Is the CCSD density matrix that of any state? Germane (GeH₄) with Ge–H at 2.6 Å, (8e, 8o)

The model geometry is Td, with these bond lengths in Å: each Ge–H 1.53. From there Ge–H1, Ge–H2, Ge–H3 and Ge–H4 are set to 2.6 Å, the pieces moving rigidly. H is the Coulomb Hamiltonian of 8 electrons in the 8 natural orbitals of a ¹A₁ CASSCF/cc-pVDZ solution, with 14 inner orbitals (7 a₁, 1 a₂, 3 b₁, 3 b₂) kept full. This finite model is defined by its integrals in double precision, and its lower bounds say nothing about the continuum.

Orbitals (C2v labels; main atomic weights):
1 (a₁): Ge 4s
2 (a₁): σ(Ge–H); H 1s 65%, Ge 4p 33%
3 (b₁): σ(Ge–H1, Ge–H2); H1/H2 1s 66%, Ge 4p 33%
4 (b₂): σ(Ge–H3, Ge–H4); H3/H4 1s 66%, Ge 4p 33%
5 (a₁): σ*(Ge–H); H 1s 90%, Ge 4s 10%
6 (a₁): σ*(Ge–H); Ge 4p 65%, H 1s 34%
7 (b₁): σ*(Ge–H1, Ge–H2); Ge 4p 65%, H1/H2 1s 34%
8 (b₂): σ*(Ge–H3, Ge–H4); Ge 4p 65%, H3/H4 1s 34%

The determinant Φ with occupations |22220000⟩ lies at −2077.1672 hartree. E is H's lowest singlet eigenvalue, in millihartree (mEh) from there, and −E will be called the correlation energy. Which positivity conditions do the CCSD moments break, and does that take the CCSD energy below E?

Energy bounds are rounded outwards (lower ones down, upper ones up), and the Hartree–Fock, MP2, CCSD and CCSD(T) energies towards E. The bounds' gaps, and the percentages that follow, come from the printed numbers.

⟨H⟩ is linear in the one- and two-electron density matrices (the moments), so its minimum under conditions that every state obeys is a lower bound, here certified in interval arithmetic. The minimizing moments are called the optimum. With annihilators a, occupations n = a†a and their total N, ⟨B†B⟩ ≥ 0 for any linear combination B of monomials aa (D), a†a† (Q) or a†a (G). For aaa (T1) or a†aa (T2), the three-electron terms cancel in ⟨B†B + BB†⟩ ≥ 0. The moments are spin-invariant, and obey the sum rules ⟨X(N − 8)⟩ = ⟨XS_z⟩ = 0 for X = 1 or a†a.

Full CI (492 ¹A₁ functions) gives a state Ψ with the leading weights |22220000⟩ 0.547, |21121010⟩ 0.054, |21211001⟩ 0.054, |22202000⟩ 0.039, |22022000⟩ 0.039, |20222000⟩ 0.039. Ψ proves E ≤ −223.24 and is numerically exact, so a lower bound's gap to that is its own slack. MP2, CCSD (iterated from the CISD amplitudes) and CCSD(T) are floating-point values for the same H, on the restricted Hartree–Fock solution that Φ relaxes to. Its HOMO–LUMO gap is 0.26 hartree. In mEh from Φ, it lies at −2.06, MP2 at −116.55, CCSD at −201.58 and CCSD(T) at −214.99.

The CCSD moments are symmetrized matrix elements between its left (Λ) and right states. They obey the sum rules and give its energy, but since the two states differ, squares need not be positive. Like the optima, they are uncertified. In this selection, n with no arrow counts both spins, and S is an orbital's spin.
rounded mean of | Ψ | CCSD | DQG+T1+T2 | DQG
n₁ | 1.955 | 1.951 | 1.951 | 1.883
n₂, n₃, n₄ | 1.662 | 1.738 | 1.657 | 1.678
n₅ | 0.537 | 0.427 | 0.539 | 0.518
n₆, n₇, n₈ | 0.174 | 0.136 | 0.179 | 0.189
a†₅↑a†₅↓a₂↓a₂↑ | −0.166 | −0.163 | −0.164 | −0.191
a†₇↑a†₇↓a₃↓a₃↑ | −0.125 | −0.118 | −0.130 | −0.170
a†₆↑a†₆↓a₂↓a₂↑ | −0.064 | −0.050 | −0.073 | −0.158
S₂·S₃ | −0.057 | −0.056 | −0.058 | −0.052
S₅·S₆ | −0.050 | −0.048 | −0.052 | −0.051

An eigenvalue is the least value of a condition's mean square over B with coefficients of norm 1. For the CCSD moments:
condition | eigenvalue | its operator B
D | −0.0034 | 0.56 a₆↓a₆↑ + 0.56 a₇↓a₇↑ + 0.56 a₈↓a₈↑ − 0.19 a₅↓a₅↑ + …
Q | −0.00067 | 0.70 a†₁↑a†₄↓ − 0.70 a†₁↓a†₄↑ + …
G | −0.0020 | 0.44 a†₂↑a₇↑ + 0.44 a†₂↓a₇↓ − 0.44 a†₃↑a₆↑ − 0.44 a†₃↓a₆↓ − 0.28 a†₁↑a₇↑ + …
T1 | −0.00051 | 0.54 a₆↑a₂↓a₂↑ − 0.38 a₇↑a₃↓a₂↑ + 0.38 a₈↑a₄↓a₂↑ + 0.22 a₇↑a₃↑a₂↓ − 0.22 a₈↑a₄↑a₂↓ + …
T2 | −0.014 | 0.33 n₅↓a₅↑ + 0.30 n₆↓a₅↑ + 0.30 n₇↓a₅↑ + 0.30 n₈↓a₅↑ + 0.19 n₆↑a₅↑ + …

CCSD violates D, for example on orbitals 3 [σ(Ge–H1, Ge–H2)], 4 [σ(Ge–H3, Ge–H4)], 7 [σ*(Ge–H1, Ge–H2)] and 8 [σ*(Ge–H3, Ge–H4)]. Take B₁ = a₄↓a₃↑ and B₂ = a₈↑a₇↓.
rounded mean of | Ψ | CCSD
B₁†B₁ = n₃↑n₄↓ | 0.68802 | 0.73872
B₂†B₂ = n₇↓n₈↑ | 0.00794 | 0.00022
B₁†B₂ = a†₃↑a†₄↓a₈↑a₇↓ | 0.00389 | 0.01625
In the last column the cross term's size exceeds the Cauchy–Schwarz limit √(0.73872×0.00022) = 0.01275. For B = B₁ − 33B₂, ⟨B†B⟩ = 0.73872 + 1089×0.00022 − 66×0.01625 = −0.09420, against 9.07794 in Ψ.

CCSD violates Q, for example on orbitals 3 [σ(Ge–H1, Ge–H2)], 4 [σ(Ge–H3, Ge–H4)], 7 [σ*(Ge–H1, Ge–H2)] and 8 [σ*(Ge–H3, Ge–H4)]. Take B₁ = a†₇↓a†₈↑ and B₂ = a†₃↑a†₄↓.
rounded mean of | Ψ | CCSD
B₁†B₁ = (1−n₇↓)(1−n₈↑) = 1 − n₇↓ − n₈↑ + n₇↓n₈↑ | 0.83360 | 0.86460
B₂†B₂ = (1−n₃↑)(1−n₄↓) = 1 − n₃↑ − n₄↓ + n₃↑n₄↓ | 0.02644 | 0.00023
B₁†B₂ = a₈↑a₇↓a†₃↑a†₄↓ = a†₃↑a†₄↓a₈↑a₇↓ | 0.00389 | 0.01625
In the last column the cross term's size exceeds the Cauchy–Schwarz limit √(0.86460×0.00023) = 0.01410. For B = B₁ − 41B₂, ⟨B†B⟩ = 0.86460 + 1681×0.00023 − 82×0.01625 = −0.08127, against 44.96026 in Ψ.

CCSD violates G, for example on orbitals 2 [σ(Ge–H)], 3 [σ(Ge–H1, Ge–H2)], 5 [σ*(Ge–H)] and 7 [σ*(Ge–H1, Ge–H2)]. Take B₁ = a†₅↑a₃↓, B₂ = a†₃↑a₅↓ and B₃ = a†₂↑a₇↓.
rounded mean of | Ψ | CCSD
B₁†B₁ = n₃↓(1−n₅↑) = n₃↓ − n₃↓n₅↑ | 0.66639 | 0.72530
B₂†B₂ = (1−n₃↑)n₅↓ = n₅↓ − n₃↑n₅↓ | 0.10416 | 0.06963
B₃†B₃ = (1−n₂↑)n₇↓ = n₇↓ − n₂↑n₇↓ | 0.04039 | 0.02512
B₁†B₂ = a†₃↓a₅↑a†₃↑a₅↓ = −a†₃↑a†₃↓a₅↓a₅↑ | 0.16559 | 0.16320
B₁†B₃ = a†₃↓a₅↑a†₂↑a₇↓ = −a†₂↑a†₃↓a₇↓a₅↑ | −0.10835 | −0.10624
B₂†B₃ = a†₅↓a₃↑a†₂↑a₇↓ = −a†₂↑a†₅↓a₇↓a₃↑ | −0.04123 | −0.04183
For B = B₁ + 15B₂ + 28B₃, the last column gives ⟨B†B⟩ = 0.72530 + 225×0.06963 + 784×0.02512 + 30×0.16320 − 56×0.10624 − 840×0.04183 = −0.10451, against 20.03505 in Ψ.

The lower bounds L are:
conditions | L | gap over −E | seconds
DQ | −710.31 | 218% | 0.05
DQG | −250.72 | 12% | 0.08
DQG+T1 | −233.04 | 4.4% | 0.2
DQG+T1+T2 | −225.30 | 0.92% | 1.2
Each comes with an identity ⟨H⟩ − L = a sum of squares, which holds for any moments that obey the sum rules. Split by condition, the certificates found give, in mEh:
certificate | moments | D | Q | G | T1 | T2 | rounding | ⟨H⟩ − L
DQ | Ψ | 249.41 | 237.66 | – | – | – | 0.00 | 487.07
DQ | CCSD | 254.76 | 253.97 | – | – | – | 0.00 | 508.73
DQG | Ψ | 7.69 | 7.76 | 12.02 | – | – | 0.01 | 27.48
DQG | CCSD | 12.32 | 14.38 | 22.44 | – | – | 0.00 | 49.14
DQG+T1 | Ψ | 0.34 | 1.30 | 2.90 | 5.26 | – | 0.00 | 9.80
DQG+T1 | CCSD | 1.65 | 4.08 | 13.13 | 12.60 | – | 0.00 | 31.46
DQG+T1+T2 | Ψ | 0.20 | 0.21 | 0.11 | 0.20 | 1.33 | 0.01 | 2.06
DQG+T1+T2 | CCSD | 1.88 | 3.40 | 1.49 | 1.60 | 15.35 | 0.00 | 23.72

CCSD is at least 21.66 mEh above E (about 9.7% of −E), although no state has its moments. CCSD(T) is at least 8.25 mEh above E (about 3.7% of −E). MP2 is at least 106.69 mEh above E (about 48% of −E).